Anticommuting sets for the Ising model in a tilted field on a star with three arms

Each site has a spin ½ with Pauli matrices X, Y, Z, and a string is a product of these. Enclose the lowest eigenvalue E₀ of
  (a) H = Z₁Z₂ + Z₁Z₃ + Z₁Z₄ − 2X₁ − 4X₂ − 4X₃ − 4X₄ − 2Z₁ − Z₂ − Z₃ − Z₄
  (b) H = −Z₁Z₂ − Z₁Z₃ − Z₁Z₄ − 4X₁ − 4X₂ − 4X₃ − 4X₄ − Z₁ − Z₂ − Z₃ − Z₄

Bounds are rounded outwards (lower ones down, upper ones up). Percentages come from the rounded numbers as printed.

(a) Giving each term its own lowest eigenvalue, E₀ ≥ −22. These terms anticommute:
  Z₁Z₂ with X₁, X₂
  Z₁Z₃ with X₁, X₃
  Z₁Z₄ with X₁, X₄
  X₁ with Z₁
  X₂ with Z₂
  X₃ with Z₃
  X₄ with Z₄
A sum Σ aP of mutually anticommuting strings squares to Σ a², so it is at least −√(Σ a²). Splitting the terms into such groups,
  −2X₁ − 2Z₁ ≥ −√(4 + 4) = −2√2
  −4X₂ − Z₂ ≥ −√(16 + 1) = −√17
  −4X₃ − Z₃ ≥ −√(16 + 1) = −√17
  −4X₄ − Z₄ ≥ −√(16 + 1) = −√17
  Z₁Z₂ + Z₁Z₃ + Z₁Z₄ ≥ −3 (term by term)
and E₀ ≥ −3 − 2√2 − 3√17 ≥ −18.1978.

Putting a = ⟨P⟩ gives Σ⟨P⟩² ≤ 1 on any such set. These inequalities can be added with weights, even where the sets overlap. The weighted sets
  4 × {X₁, Z₁}
  3 × {X₂, Z₂}
  3 × {Z₁Z₂, X₂}
  3 × {X₃, Z₃}
  3 × {Z₁Z₃, X₃}
  3 × {X₄, Z₄}
  3 × {Z₁Z₄, X₄}
add up to 3⟨Z₁Z₂⟩² + 3⟨Z₁Z₃⟩² + 3⟨Z₁Z₄⟩² + 4⟨X₁⟩² + 6⟨X₂⟩² + 6⟨X₃⟩² + 6⟨X₄⟩² + 4⟨Z₁⟩² + 3⟨Z₂⟩² + 3⟨Z₃⟩² + 3⟨Z₄⟩² ≤ 22. By Cauchy–Schwarz, with each squared coupling divided by its coefficient in that sum,
  ⟨H⟩² ≤ 22·(1/3 + 1/3 + 1/3 + 4/4 + 16/6 + 16/6 + 16/6 + 4/4 + 1/3 + 1/3 + 1/3) = 264,
so E₀ ≥ −2√66 ≥ −16.2481.

For an upper bound, take these blocks side by side (unnormalized, with Z = 1 on ↑):
  6|↑↑↑⟩ + 6|↑↑↓⟩ + 6|↑↓↑⟩ + 6|↑↓↓⟩ + 4|↓↑↑⟩ + 3|↓↑↓⟩ + 3|↓↓↑⟩ + 2|↓↓↓⟩ on sites 1, 2 and 4, with ⟨X₁⟩ = 72/91, ⟨Z₁⟩ = 53/91, ⟨X₂⟩ = ⟨X₄⟩ = 90/91, ⟨Z₂⟩ = ⟨Z₄⟩ = 6/91, ⟨Z₁Z₂⟩ = ⟨Z₁Z₄⟩ = −6/91
  |↑⟩ + |↓⟩ on site 3, with ⟨X₃⟩ = 1, ⟨Z₃⟩ = 0
A term's mean is the product of its parts' means in the blocks. This gives ⟨H⟩ = −6/91 − 6/91 − 2·(72/91) − 4·(90/91) − 4 − 4·(90/91) − 2·(53/91) − 6/91 − 6/91 = −194/13 ≤ −14.9230.

Hence −16.2481 ≤ E₀ ≤ −14.9230, a gap of 8.9% of the trial energy's depth below the spectrum's mean (at 0). Numerically (uncertified) E₀ ≈ −15.0039, so the lower bound has 94% of the slack. In the numerical ground state the sets have Σ⟨P⟩² ≈ 0.96, 0.98, 0.98, 0.98, 0.98, 0.98, 0.98. Equality in the bound would need, among other things, ⟨Z₁Z₂⟩ ≈ −0.45, ⟨Z₁Z₃⟩ ≈ −0.45 and ⟨Z₁Z₄⟩ ≈ −0.45, where that state has −0.04, −0.04 and −0.04.

(b) Term by term, E₀ ≥ −23. Grouping the terms,
  −4X₁ − Z₁ ≥ −√(16 + 1) = −√17
  −4X₂ − Z₂ ≥ −√(16 + 1) = −√17
  −4X₃ − Z₃ ≥ −√(16 + 1) = −√17
  −4X₄ − Z₄ ≥ −√(16 + 1) = −√17
  −Z₁Z₂ − Z₁Z₃ − Z₁Z₄ ≥ −3 (term by term)
and E₀ ≥ −3 − 4√17 ≥ −19.4925.

The weighted sets
  4 × {X₁, Z₁}
  4 × {X₂, Z₂}
  1 × {Z₁Z₂, X₁}
  3 × {Z₁Z₂, X₂}
  4 × {X₃, Z₃}
  1 × {Z₁Z₃, X₁}
  3 × {Z₁Z₃, X₃}
  4 × {X₄, Z₄}
  1 × {Z₁Z₄, X₁}
  3 × {Z₁Z₄, X₄}
add up to 4⟨Z₁Z₂⟩² + 4⟨Z₁Z₃⟩² + 4⟨Z₁Z₄⟩² + 7⟨X₁⟩² + 7⟨X₂⟩² + 7⟨X₃⟩² + 7⟨X₄⟩² + 4⟨Z₁⟩² + 4⟨Z₂⟩² + 4⟨Z₃⟩² + 4⟨Z₄⟩² ≤ 28. By Cauchy–Schwarz,
  ⟨H⟩² ≤ 28·(1/4 + 1/4 + 1/4 + 16/7 + 16/7 + 16/7 + 16/7 + 1/4 + 1/4 + 1/4 + 1/4) = 305,
so E₀ ≥ −√305 ≥ −17.4643.

For an upper bound, take these blocks side by side:
  5|↑↑⟩ + 3|↑↓⟩ + 3|↓↑⟩ + 2|↓↓⟩ on sites 1 and 3, with ⟨X₁⟩ = ⟨X₃⟩ = 42/47, ⟨Z₁⟩ = ⟨Z₃⟩ = 21/47, ⟨Z₁Z₃⟩ = 11/47
  3|↑⟩ + 2|↓⟩ on site 2, with ⟨X₂⟩ = 12/13, ⟨Z₂⟩ = 5/13
  3|↑⟩ + 2|↓⟩ on site 4, with ⟨X₄⟩ = 12/13, ⟨Z₄⟩ = 5/13
This gives ⟨H⟩ = −(21/47)·(5/13) − 11/47 − (21/47)·(5/13) − 4·(42/47) − 4·(12/13) − 4·(42/47) − 4·(12/13) − 21/47 − 5/13 − 21/47 − 5/13 ≤ −16.7741.

Hence −17.4643 ≤ E₀ ≤ −16.7741, a gap of 4.1% of the trial energy's depth below the spectrum's mean (at 0). Numerically E₀ ≈ −16.9154, so the lower bound has 80% of the slack. In the ground state the sets have Σ⟨P⟩² ≈ 0.97, 0.99, 0.85, 0.93, 0.99, 0.85, 0.93, 0.99, 0.85, 0.93. Equality in the bound would need, among other things, ⟨Z₁Z₂⟩ ≈ 0.40, ⟨Z₁Z₃⟩ ≈ 0.40 and ⟨Z₁Z₄⟩ ≈ 0.40, where that state has 0.22, 0.22 and 0.22.